An exciton in a polarizable monolayer in a magnetic field

The Rytova–Keldysh attraction with screening length r₀ = 5 is v = ∫₀^∞ e^(−t) dt/√(r² + 25t²). In excitonic units the relative motion in the continuum plane has H = −½∇² + V, with V = −v + 0.125r² for equal masses and zero pseudomomentum in a field B = 1. Enclose E, the lowest level with angular momentum m = 1.

Bounds are rounded outwards (lower ones down, upper ones up), and coefficients so as to lower each tangent and raise the parabola; even an exact value may get a small safety margin. Gaps and percentages come from the printed numbers.

On radial functions, with measure r dr, H = −½(d²/dr² + (1/r)d/dr) + 0.5/r² + V. Near 0, v ≈ 0.2 ln(5.615/r) + 0.04r, and far out v ≈ 1/r − 25/r³. Since V ≥ −1/r, the Coulomb level with no nodes, n = 3/2, gives E ≥ −1²/(2·1.5²) = −2/9. V is convex in 1/r, so it lies above its tangent at r = 1.6, 0.8129 − 1.274/r. Hence E ≥ 0.8129 − 1.274²/(2·1.5²) ≥ 0.4522. V is concave in r², so it lies below the parabola −0.3515 + 0.1458r² that touches at r = 1.9. Its frequency is ω = √0.2916, so E ≤ −0.3515 + 2ω ≤ 0.7286.

The positive function ψ = r (r + 16)^(150.4) exp(−9.43r) has
  Hψ/ψ = V − 44.46245 + 0.045/r + 1432.372/(r + 16) − 11234.88/(r + 16)².
Interval arithmetic shows that this exceeds 0.68 everywhere, so by Barta's theorem E does too.
Some values, each from the unrounded v:
r | r·v | V | tangent | parabola | Hψ/ψ
0.05 | 0.0473 | −0.946 | −24.7 | −0.351 | 1.12
0.2 | 0.135 | −0.670 | −5.56 | −0.346 | 0.702
0.5 | 0.251 | −0.471 | −1.74 | −0.315 | 0.700
0.9 | 0.358 | −0.296 | −0.603 | −0.233 | 0.711
1 | 0.379 | −0.254 | −0.461 | −0.206 | 0.710
2 | 0.538 | 0.231 | 0.176 | 0.232 | 0.692
3 | 0.637 | 0.913 | 0.388 | 0.961 | 0.732
5 | 0.755 | 2.97 | 0.558 | 3.29 | 1.25
9 | 0.865 | 10.0 | 0.671 | 11.5 | 4.89

Temple's E ≥ ⟨H⟩ − variance/(ρ − ⟨H⟩) needs a floor ρ under all but one level of m = 1. The tangent at r = 2.2, with n = 5/2, gives 1.704 − 2.98²/(2·2.5²) ≥ 0.993. Counting nodes in a staircase below V gives ρ = 1.71. The trial φ = r (1 + 1.5r)exp(−1.5r) has Hφ = r (4.5 − 1.6875r)exp(−1.5r) + Vφ, so ⟨H⟩ ≈ 0.5625 − 0.3046 + 0.4861 = 0.7440, the first term being kinetic, with variance 0.102. Subtracting 0.102/0.966 gives E ≥ 0.63.

Lehmann's and Ritz's bounds from r (1 + αr)exp(−αr), with a geometric sequence of α chosen afresh in each row. The moments (uncertified) are Ritz's, and the variance is that of the mixture with the highest Temple bound. Gaps are relative to the last ⟨v⟩.
functions | first α | ratio | ⟨r⟩ | ⟨v⟩ | variance | lower | upper | gap/⟨v⟩ | seconds, given the α
1 | 1.5 | – | 1.80 | 0.305 | 0.10 | 0.63 | 0.75 | 0.40 | 0.01
2 | 1.7 | 1.3 | 1.85 | 0.297 | 0.030 | 0.687 | 0.718 | 0.10 | 0.02
3 | 2 | 1.2 | 1.82 | 0.298 | 0.0094 | 0.6993 | 0.7085 | 0.031 | 0.02
5 | 1 | 1.3 | 1.81 | 0.299 | 0.0029 | 0.7028 | 0.7052 | 0.0080 | 0.02
8 | 2 | 1.2 | 1.81 | 0.299 | 0.0012 | 0.70457 | 0.70478 | 7.0e-4 | 0.04
12 | 1 | 1.2 | 1.81 | 0.299 | 3.2e-6 | 0.7047476 | 0.7047507 | 1.0e-5 | 0.05
17 | 0.7 | 1.2 | 1.81 | 0.299 | 3.3e-7 | 0.70475011 | 0.70475043 | 1.1e-6 | 0.07

So 0.70475011 ≤ E ≤ 0.70475043. Half of the variance comes from r < 1.6 with one function, and from r < 6.7 with 17. Relative to ⟨v⟩, the earlier lower bounds fall short of the best upper one by 310% (Coulomb), 84% (tangent) and 8.3% (Barta).

Varying B:
B | tangent | parabola | lower | upper
0.35 | 0.0381 | 0.1477 | 0.12516 | 0.12517
0.7 | 0.2548 | 0.4535 | 0.43014 | 0.43015
1 | 0.4522 | 0.7286 | 0.70475 | 0.70476
1.4 | 0.728 | 1.1039 | 1.07955 | 1.07958
2.8 | 1.72 | 2.451 | 2.42444 | 2.42447